Three different atoms in a one-dimensional trap

Atoms A, B and C of masses 2, 1 and 1 move on a continuous line, each in a harmonic trap with ħ = ω = 1. Pairs repel by gδ(x − x′), with g(AB) = 0.5, g(AC) = 5 and g(BC) = 1. E is the third level of even parity of the internal motion, without the centre of mass's ½.

Bounds are rounded outwards (lower ones down, upper ones up). Gaps come from the printed numbers.

In mass-scaled coordinates this is a plane oscillator, where a pair of reduced mass μ makes a δ line of strength γ = g√μ: 0.5√(2/3) = 0.40825 for AB, 5√(2/3) = 4.0825 for AC and 1√(1/2) = 0.70711 for BC. Each ordering fills a wedge of angle φ, with cos²φ = (2/3) × (2/3)/2² = 1/9 (70.529°) for BAC, cos²φ = (2/3) × (1/2)/1² = 1/3 (54.736°) for ABC and cos²φ = (2/3) × (1/2)/1² = 1/3 (54.736°) for ACB. Free levels are 1, 3, 3, 3, 5, 5, 5, 5, …, and hard cores on all three pairs give 1 + 180°/54.736° in ACB, so 3 ≤ E ≤ 4.289.

In the free states with (2, 0), (1, 1) and (0, 2) quanta along and across AB, √π V = 0.40825 × [[1, 0, 0], [0, 0, 0], [0, 0, 1/2]] + 4.0825 × [[11/27, −4/27, 4/27], [−4/27, 8/27, 10/27], [4/27, 10/27, 43/54]] + 0.70711 × [[1/3, 0, 1/3], [0, 2/3, −1/3], [1/3, −1/3, 1/2]] ≈ [[2.307, −0.605, 0.841], [−0.605, 1.681, 1.276], [0.841, 1.276, 3.809]], with eigenvalues 0.588, 2.674 and 4.535, so first order estimates 3 + 2.674/√π = 4.509, beyond even the hard-core value.

Weinstein weakens each line by letting it act on only n Hermite modes. With G their free resolvent, each negative eigenvalue of 1/γ + G(ε) is a level lifted above ε. Take ε = 3.16 and the mode exp(−x²/2), which leaves 2.66 for the motion across. On one line G = Γ(−1.08)/2Γ(−0.58) = −1.6748. Between lines √π G = Σⱼ C(2j, j) 4⁻ʲ cos²ʲφ/(2j + 1 − ε):
AB and AC: −1/2.16 − (1/18)/0.16 + (1/216)/1.84 + (5/11664)/3.84 + 4.17×10⁻⁵/5.84 + …, so the whole series gives G = −0.4556
AB and BC: −1/2.16 − (1/6)/0.16 + (1/24)/1.84 + (5/432)/3.84 + (35/10368)/5.84 + …, so G = −0.8340
AC and BC: −1/2.16 − (1/6)/0.16 + (1/24)/1.84 + (5/432)/3.84 + (35/10368)/5.84 + …, so G = −0.8340.
On AB, AC and BC, 1/γ + G = [[2.4495 − 1.6748, −0.4556, −0.8340], [−0.4556, 0.2449 − 1.6748, −0.8340], [−0.8340, −0.8340, 1.4142 − 1.6748]], with eigenvalues −2.09, −0.064 and 1.24. Of four free levels under 3.16, two can stay, so E ≥ 3.16. At 3.21, [[1.205, −0.403, −0.688], [−0.403, −1.000, −0.688], [−0.688, −0.688, 0.170]] lifts one of four, too few.

Rayleigh–Ritz with polynomials in each wedge's polar coordinates gives upper bounds. Gaps are relative to the shift from 3, about 0.775.
n | trial functions | lower | upper | gap | time
1 | hard cores | 3.16 | 4.29 | 146% | 0.12 s
2 | 19 | 3.771 | 3.830 | 7.6% | 0.13 s
4 | 61 | 3.77530 | 3.77552 | 0.028% | 0.15 s
8 | 127 | 3.775459 | 3.775500 | 0.0053% | 0.21 s
16 | 271 | 3.775488 | 3.775500 | 0.0015% | 0.43 s
32 | 433 | 3.7754961 | 3.7754999 | 0.00049% | 1.0 s
So 3.7754961 ≤ E ≤ 3.7754999. Eight modes give 3.709 without AB (whose trial ⟨V⟩ is 0.055), 3.257 without AC (whose trial ⟨V⟩ is 0.227) and 3.766 without BC (whose trial ⟨V⟩ is 0.005).

The same methods enclose the other low levels of this symmetry.
level | free | bounds (lower at n = 8) | all cores hard
lowest | 1 | [2.18374, 2.18463] | 1 + 180°/70.529° ≈ 3.552 in BAC
second | 3 | [3.265653, 3.265662] | 1 + 180°/54.736° ≈ 4.289 in ABC
fourth | 3 | [4.0696, 4.0718] | 3 + 180°/70.529° ≈ 5.552 in BAC
fifth | 5 | [5.168219, 5.168225] | 1 + 360°/70.529° ≈ 6.104 in BAC
sixth | 5 | [5.255635, 5.255649] | 3 + 180°/54.736° ≈ 6.289 in ABC

Scaling all couplings:
g(AB), g(AC), g(BC) | lower at n = 16 | upper
0.05, 0.5, 0.1 | 3.1450087 | 3.1450104
0.25, 2.5, 0.5 | 3.553651 | 3.553679
1, 10, 2 | 3.9484489 | 3.9484503
5, 50, 10 | 4.1919167 | 4.1919172